Onsager's bound with moving nuclei: two of charge 6 and mass 4, with seven of charge −1

In the 3D continuum and in atomic units, two particles of mass 4 and charge 6 and seven of mass 1 and charge −1 interact by Coulomb forces alone. No exchange symmetry is imposed. Bound E, the bottom of the spectrum at zero total momentum.

Final and intermediate bounds are rounded outwards (lower ones down, upper ones up), with their coefficients rounded in the safe direction. Gaps come from the printed bounds.

1. Equal shares. Drop the repulsions, and let each particle split its kinetic energy equally among its attractive pairs. Each of the 14 pairs is a hydrogen atom, ak² − 6/r ≥ −36/(4a), where k is conjugate to r and a = 1/56 + 1/4 = 15/56. So E ≥ −504/(4·(15/56)) = −470.4.

2. Tuned shares. Write the momenta as Q/2 + uᵢ for the positive particles and −Q/7 + vⱼ for the negative ones, where Σ uᵢ = Σ vⱼ = 0. Let S = Σ uᵢ² and S′ = Σ vⱼ². The commutators of rᵢⱼ with uᵢ, −vⱼ and Q are 1/2, 6/7 and 1 times the canonical one. The kinetic energy is S/8 + S′/2 + 15Q²/112. Since (1/2)·0.225 + (6/7)·0.843 + 2309/14000 = 1, k = 0.225uᵢ − 0.843vⱼ + (2309/14000)Q is conjugate to rᵢⱼ, and Σ k² ≤ 0.35438S + 1.4213S′ + 0.38083Q². With a = 0.351, aΣ k² is at most the kinetic energy, term by term, so E ≥ −504/(4·0.351) = −14000/39 ≥ −359.0.

3. Onsager's argument. Split 1/r = w + s with s = δ/(e^(δr) − 1). At wavenumber cδ, w's Fourier transform is proportional to 1/c² − Σ 2n/(n² + c²)², which is positive (Mathieu). So Σ qᵢqⱼw ≥ 0 with i = j included, and w(0) = δ/2. The w terms of all pairs are at least −(2·36 + 7)δ/4. Of the s terms keep only the attractions, with the last step's a and Hulthén's ak² − 6s ≥ −(6 − aδ)²/(4a):
E ≥ −14(6 − 0.351δ)²/(4·0.351) − 79δ/4 ≥ −359.0 + 89δ/4 − 1.2285δ². At δ = 9.1, E ≥ −258.3.

4. A trial state. Form two separate atoms. In a product of e^(−ζr) about a nucleus, the recoil's cross terms vanish, and the reduced mass is 0.8. Each pair repels by 5ζ/8.
With three particles attached, the energy 15ζ²/8 − 18ζ + 15ζ/8 is −34.66875 at ζ = 4.3.
With four particles attached, the energy 5ζ²/2 − 24ζ + 15ζ/4 is −41.00625 at ζ = 4.05.
So E ≤ −34.66875 − 41.00625 ≤ −75.6.

Result: −258.3 ≤ E ≤ −75.6. Relative to the trial state's total binding, 75.6, the gaps are 522% (equal shares), 375% (tuned shares) and 242% (Onsager).

Second case. Two particles of mass 10 and charge 6 and seven of mass 1 and charge −1 interact by Coulomb forces alone.

1. Equal shares. Each of the 14 pairs is a hydrogen atom, ak² − 6/r ≥ −36/(4a), where k is conjugate to r and a = 1/140 + 1/4 = 9/35. So E ≥ −504/(4·(9/35)) = −490.

2. Tuned shares. The kinetic energy is S/20 + S′/2 + 27Q²/280. Since (1/2)·0.153 + (6/7)·0.903 + 0.1495 = 1, k = 0.153uᵢ − 0.903vⱼ + 0.1495Q is conjugate to rᵢⱼ, and Σ k² ≤ 0.16387S + 1.6309S′ + 0.31291Q². With a = 0.305, aΣ k² is at most the kinetic energy, term by term, so E ≥ −504/(4·0.305) = −25200/61 ≥ −413.2.

3. Onsager's argument. The w terms of all pairs are at least −(2·36 + 7)δ/4.
E ≥ −14(6 − 0.305δ)²/(4·0.305) − 79δ/4 ≥ −413.2 + 89δ/4 − 1.0675δ². At δ = 10, E ≥ −297.5.

4. A trial state. Form two separate atoms. In a product of e^(−ζr) about a nucleus, the recoil's cross terms vanish, and the reduced mass is 10/11. Each pair repels by 5ζ/8.
With three particles attached, the energy 1.65ζ² − 18ζ + 15ζ/8 is −27735/704 at ζ = 215/44.
With four particles attached, the energy 2.2ζ² − 24ζ + 15ζ/4 is −32805/704 at ζ = 405/88.
So E ≤ −27735/704 − 32805/704 = −15135/176 ≤ −85.9.

Result: −297.5 ≤ E ≤ −85.9. Relative to the trial state's total binding, 85.9, the gaps are 470% (equal shares), 381% (tuned shares) and 246% (Onsager).